Bounds on the barrier to linearity of triplet AsH₂⁺

AsH₂⁺ lies in the yz plane, with z pointing from As along the bisector of its two equal bonds. The geometries, and the symmetries whose lowest states are wanted, are (each labelled in its own group):
∠HAsH | As–H | state | configuration
122° | 1.52 Å | ³B₁ in C₂v | 8a₁² 4b₂² 9a₁¹ 4b₁¹
160° | 1.51 Å | ³B₁ in C₂v | 8a₁² 4b₂² 9a₁¹ 4b₁¹
180° | 1.50 Å | ³B₂g in D₂h | 6ag² 3b₂u² 3b₁u¹ 3b₃u¹

At each geometry Ĥ is the Coulomb Hamiltonian of 6 electrons (28 more are frozen) in 6 orbitals: the highest occupied orbitals of restricted Hartree–Fock in cc-pVTZ, and the virtual combinations that complete the STO-3G space by largest overlap. Its rounded integrals define a finite-basis problem, not the continuum one. Bound the energy differences, in mEh, from k Lanczos steps on each Hartree–Fock (HF) determinant. Bounds are rounded outwards. Widths are taken from the printed bounds; other table entries, intermediate steps and diagnostics use unrounded values.

As exceptions, Ritz differences, bounds on differences and percentages based on them come from bounds that are already rounded. The percentage after “at least” is rounded down.

Count each spectrum from its own HF energy (−2235.042 Eh at 122°), so that the first Lanczos element is a₁ = 0. Later diagonal elements are a_k, and off-diagonal ones b_k. β is the second level rounded down, proved by an untimed Cholesky factorization of the whole matrix with its lowest state lifted. Percentages are the largest uncertified weights of excitations.
∠HAsH | HF energy | states | second level | β | largest part of b₁² | b₁ | a₂ | b₂
122° | 0 | 51 | 39% 8a₁ → 9a₁ | 321 | 18% 4b₂² → 10a₁² | 188.98 | 1202.56 | 375.67
160° | 25.69113 | 51 | 86% 9a₁ → 10a₁ | 187 | 23% 4b₂² → 10a₁² | 194.50 | 1186.72 | 449.07
180° | 44.22325 | 27 | 68% 6ag → 7ag | 505 | 30% 3b₂u² → 7ag² | 202.68 | 1141.32 | 501.50

The lowest Ritz value U is an upper bound, and Temple's U − σ²/(β − U) a lower one. Lehmann's, the best from the same moments, is the lowest level after adding the diagonal element that makes β an eigenvalue. Take k = 2. At 122°, U = 1202.56/2 − √(1202.56²/4 + 188.98²) ≈ −29.00, with the residual σ = 375.67×29.00/√(188.98² + 29.00²) = 56.98, so Temple gives −29.00 − 56.98²/350.00 ≈ −38.3. Lehmann's extra element is 321 + 375.67²/(1202.56 − 321 + 188.98²/321) = 463.1, which gives −37.3. At 180°, U = 1141.32/2 − √(1141.32²/4 + 202.68²) ≈ −34.92, with the residual σ = 501.50×34.92/√(202.68² + 34.92²) = 85.15, so Temple gives −34.92 − 85.15²/539.92 ≈ −48.4. Lehmann's extra element is 505 + 501.50²/(1141.32 − 505 + 202.68²/505) = 855.4, which gives −45.3.

To enclose the difference between 180° and 122° (uncertified, 34.31), start from that of the HF energies, add a bound on the first one's correlation energy, and subtract the opposite bound on the second's. The correlation energies shown use Lehmann's bound:
k | ms | correlation, 122° | correlation, 180° | Ritz difference (no bound) | Temple | Lehmann | width/difference
1 | 0.2 | [−111.3, 0] | [−81.4, 0] | 44.2 | [−37.2, 155.6] | [−37.2, 155.6] | 5.6
2 | 0.3 | [−37.3, −28.9] | [−45.3, −34.9] | 38.2 | [24.7, 47.7] | [27.8, 46.7] | 0.55
3 | 0.3 | [−32.4, −31.0] | [−42.4, −40.1] | 35.12 | [31.2, 37.0] | [32.8, 36.6] | 0.11
4 | 0.4 | [−31.74, −31.45] | [−41.61, −41.30] | 34.37 | [33.94, 34.79] | [34.06, 34.67] | 0.018
6 | 0.6 | [−31.573, −31.563] | [−41.481, −41.473] | 34.31 | [34.302, 34.328] | [34.305, 34.324] | 0.00055

Against the uncertified −31.568 and −41.479, the printed upper bounds at k = 4 are off by 0.118 and 0.179, which cancel to 0.061 in their difference. In the enclosure they add, along with Lehmann's 0.172 and 0.131, to 0.6 before its own rounding. The first row to prove that 180° lies above 122° is k = 2. Correlation within this space lowers the difference by at least 22%.

∠HAsH | largest weights (uncertified) | correlation, k = 6 | above 122° | kJ/mol | CCSD(T), kJ/mol
122° | 97% ROHF | [−31.573, −31.563] | 0 | 0 | 0
160° | 96% ROHF | [−35.434, −35.381] | [21.820, 21.884] | [57.28, 57.46] | 52.4
180° | 95% ROHF and 1.7% 6ag → 7ag | [−41.481, −41.473] | [34.305, 34.324] | [90.06, 90.12] | 80.4

No other symmetry of the same spin in this space falls below these bounds. So in this model any path from 122° through the 180° geometry climbs at least 90.06 kJ/mol; other paths are not bounded. The last column, uncertified, correlates the valence electrons in all of cc-pVTZ. It puts 180° 11% below the middle of its interval, an effect of the small space that the bounds do not cover.